From density inequalities to an energy bound: W³⁶⁺

W³⁶⁺ (strontium-like tungsten) has 38 electrons and a fixed nucleus, with H = Σᵢ(−½∇ᵢ² − 74/rᵢ) + W (continuum, nonrelativistic, atomic units), where W sums 1/rᵢⱼ over 703 pairs. A state with density ρ has kinetic energy T ≥ K∫ρ^(5/3) with K = 2.235 (Lieb–Thirring, with Frank, Hundertmark, Jex and Nam's constant), and ⟨W⟩ ≥ D(ρ) − C∫ρ^(4/3) with C = 1.68 (Lieb–Oxford), where D is the Hartree energy. Use them to bound W³⁶⁺'s lowest energy E.

Bounds are rounded outwards (lower ones down, upper ones up). Gaps and percentages come from the printed numbers.

The Hartree–Fock determinant [Kr] 4d² ³F gives E ≤ −14535. It has T = 14536 against K∫ρ^(5/3) = 10736, and a repulsion 245 below its Hartree energy against the allowance C∫ρ^(4/3) = 530 (ρ spherically averaged). So Lieb–Thirring gives away 3800, or 26% of T, and Lieb–Oxford 285.

Without W, Lieb–Thirring gives E ≥ −1.471 × 74² × 38^(1/3) ≥ −27082, where the exact shells give −74²(2/2 + 8/8 + 18/18 + 10/32) ≥ −18140. To keep W, use D(ρ) ≥ ∫Vρ − D(σ), which drops D(ρ − σ) ≥ 0. Here σ is a sum of Gaussians of charges q and radii a, with the potential V = Σq erf(r/a)/r. Then E ≥ 38μ − D(σ) + ∫min[Kρ^(5/3) − Cρ^(4/3) − (74/r − V + μ)ρ], minimized over ρ at each point. With (q, a) = (0.49, 0.0045), (3, 0.022), (10.1, 0.067), (24.3, 0.18) and μ = −80, E ≥ −22558. That is still 4418 below the bare shells.

Instead, apply Lieb–Thirring only to a share ε of T, just to tame the concave term, and keep the rest exact. As f(ρ) = εKρ^(5/3) − Cρ^(4/3) ≥ −C²ρ/(4εK), that costs about εT + 38C²/(4εK) = 14536ε + 12.0/ε, which suggests ε ≈ 0.029. The full bound is best at ε = 0.028, which leaves 38 electrons in h = −0.486∇² − 74/r + V − C²/(0.112K), a shift of about 11.3. Then (q, a) = (1.3, 0.012), (5.6, 0.047), (17.2, 0.14), (14, 0.34) gives D(σ) ≤ 3537.31 (the unrounded sum of self-energies near 56.2, 266, 843, 230 and cross terms near 169, 180, 60.4, 736, 258, 739) and, per electron, the lower bounds 1s² −2447.25, 2s² −453.26, 2p⁶ −436.04, 3s² −151.54, 3p⁶ −143.91, 3d¹⁰ −130.02, 4s² −74.94, 4p⁶ −71.69, 4d² −65.99, so E ≥ −11596.00 − 3537.31 ≥ −15134.

A better line under f is a tangent to its convex envelope g, taken at the local value of σ: f(ρ) ≥ g(σ) + g′(σ)(ρ − σ). For ε = 0.039, g = f above ρ = (C/(2εK))³ = 895, where the determinant has about 9.9 electrons. Now h = −0.4805∇² − 74/r + V + g′(σ), with (q, a) = (0.17, 0.0061), (1.2, 0.014), (5.6, 0.049), (17.1, 0.14), (14, 0.34). The tables give its terms at a few radii (adding V's parts as rounded), and then its filled levels beside the unscreened ones.

r | σ | V | g′(σ)
0.01 | 65700 | 17 + 83 + 127 + 138 + 46 = 411 | 146
0.02 | 18600 | 8 + 57 + 122 + 137 + 46 = 370 | 42.6
0.05 | 4070 | 3 + 24 + 95 + 132 + 46 = 300 | 1.27
0.1 | 863 | 2 + 12 + 56 + 118 + 45 = 233 | −8.09
0.2 | 191 | 0.8 + 6.0 + 28.0 + 81.8 + 41.6 = 158.2 | −8.09
0.5 | 7.36 | 0.3 + 2.4 + 11.2 + 34.2 + 26.9 = 75.0 | −8.09
1 | 0.0112 | 0.2 + 1.2 + 5.6 + 17.1 + 14.0 = 38.1 | −8.09

subshell | electrons | −74²/(1.922n²) | determinant's orbital energy | level ≥
1s | 2 | −2849 | −2419 | −2386.35
2s | 2 | −712 | −450 | −447.58
2p | 6 | −712 | −433 | −432.90
3s | 2 | −317 | −146 | −148.79
3p | 6 | −317 | −138 | −141.85
3d | 10 | −317 | −124 | −128.91
4s | 2 | −178 | −66.4 | −72.18
4p | 6 | −178 | −62.7 | −69.14
4d | 2 | −178 | −57.2 | −63.67

With D(σ) ≤ 3519.36 (the unrounded sum of self-energies near 1.89, 41.0, 255, 833, 230 and cross terms near 15.1, 21.8, 23.4, 7.90, 149, 165, 55.7, 728, 258, 735) and ∫[σg′(σ) − g(σ)] ≤ 134.68, E ≥ −11389.58 − 3519.36 − 134.68 ≥ −15044. Other shares, with σ refitted, give:

ε | constant shift: E ≥ | tangent: E ≥ | gain
0.01 | −15637 | −15636 | 1
0.02 | −15185 | −15158 | 27
0.08 | −15686 | −15155 | 531
0.2 | −17927 | −15657 | 2270

Evaluating each step in the determinant splits the gap (uncertified):

step | constant, ε = 0.028 | tangent, ε = 0.039
Lieb–Oxford | 285 | 285
Lieb–Thirring on εT | 106 | 148
replacing f by a line | 199 | 69
D(ρ − σ) | 1 | 1
the rest (orbital relaxation, mesh and rounding) | 8 | 6

The pointwise, constant and tangent bounds miss the determinant by 55%, 4.1% and 3.5% of its energy. In the last, Lieb–Oxford causes 56% of the gap. The bound −15044 closes 86% of the bare shells' gap. Onsager's smearing, which needs no share of T, gives the best bound, E ≥ −14766. The pointwise, constant and tangent bounds took 0.2, 0.5 and 4 seconds, but the constant one started from the σ of Onsager's bound, which took 2.